Saturation field of competing exchange on the trellis lattice, J = (0.5, 0.8, −1)

Spins 1/2 sit on the infinite trellis lattice (3³.4²). Its 2D cell has two sites (A1, A2), and A1(1,0) is A1 shifted by (1,0) cells. Each cell's five bonds form three symmetry classes:
class 1, J₁ = 0.5: A1–A1(1,0), A2–A2(1,0) (making chains)
class 2, J₂ = 0.8: A1–A2, A1–A2(1,0) (making chains)
class 3, J₃ = −1: A1–A2(0,1) (making dimers)
H = Σ J Sᵢ·Sⱼ − h Σ Sᶻᵢ counts each bond once, with ħ = 1. Bound h*, the least h at which the fully polarized state is a ground state.

Bounds are rounded outwards (lower ones down, upper ones up), and a tiny safety margin can shift even round values. Gaps come from the printed bounds.

Let p₁, p₂, p₃ average the singlet projector Π = 1/4 − S·S by class, and n average ν = 1/2 − Sᶻ. A cell's energy exceeds the polarized state's by −p₁ − 1.6 p₂ + p₃ + 2hn. Since 0 ≤ Πᵢⱼ ≤ νᵢ + νⱼ, and the antiferromagnetic couplings sum to 2.6 at A1, h* ≤ 2.6.

Give a magnon, or one flipped spin, the amplitudes u = 1, 1 on A1, A2, changing sign with each step along the first axis. A bond's Π is then (Δu)²/2, and by class Σ(Δu)² is 2 × 2² = 8, 4 and 0. So h* ≥ (0.5 × 8 + 0.8 × 4)/(2 × 2) = 9/5 = 1.8.

This optimized state lies below the polarized one for h under its entry, by interval arithmetic.
state | h* ≥
one magnon, with Bloch phases (133°, −114°) per cell | 1.959
A search for compact bound states of two, three or four magnons found none that beats one magnon.

Spread the coefficients of −p₁ − 1.6 p₂ + p₃ + 2hn over a cluster to make an operator W, perhaps with added terms whose weights cancel over equivalent places. If W ≥ 0, then summing its symmetry copies shows that no state lies below the polarized one, so h* ≤ h. Here is one of 12 clusters tried with tuned weights, the best trade-off of bound and simplicity in its size range:
I, a square with two of its ten neighbours: A1, A1(1,0), A2(1,1), A2(0,1), A1(0,1), A2(1,0)
The table has the best h at which a search by Newton's method certified each, to 0.001, with the number of free weights in brackets.
cluster | sites | equal weights | tuned weights | added pair terms | added three-site terms | gap relative to 1.959 | seconds
I | 6 | 2.101 | 1.961 (1) | none free | none free | 0.10% | 1

At h = 1.97, number the sites of I from 1 to 6 and share out these weights evenly:
Π, class 1, total −1: −1 over 1–2, 3–4
Π, class 2, total −1.6: −1.6 over 1–6, 2–6, 3–5, 4–5
Π, class 3, total 1: 1 over 1–4, 2–3
ν, total 3.94: 2.81 over 1, 2, 3, 4; 1.13 over 5, 6
With 1 to 6 flipped spins, W's lowest levels are 0.0025, 0.068, 0.60, 1.3, 2.5, 3.9. Interval Cholesky factorization proves W ≥ 0.0024 outside the polarized state, where it vanishes, so h* ≤ 1.97. The table's 1.961 comes from a separate certificate at that h, with the weights tuned to seven decimals.

The best upper bound is the table's entry for I with tuned weights, whose certificate isn't printed. So 1.959 ≤ h* ≤ 1.961. The two sides are only 0.002 apart.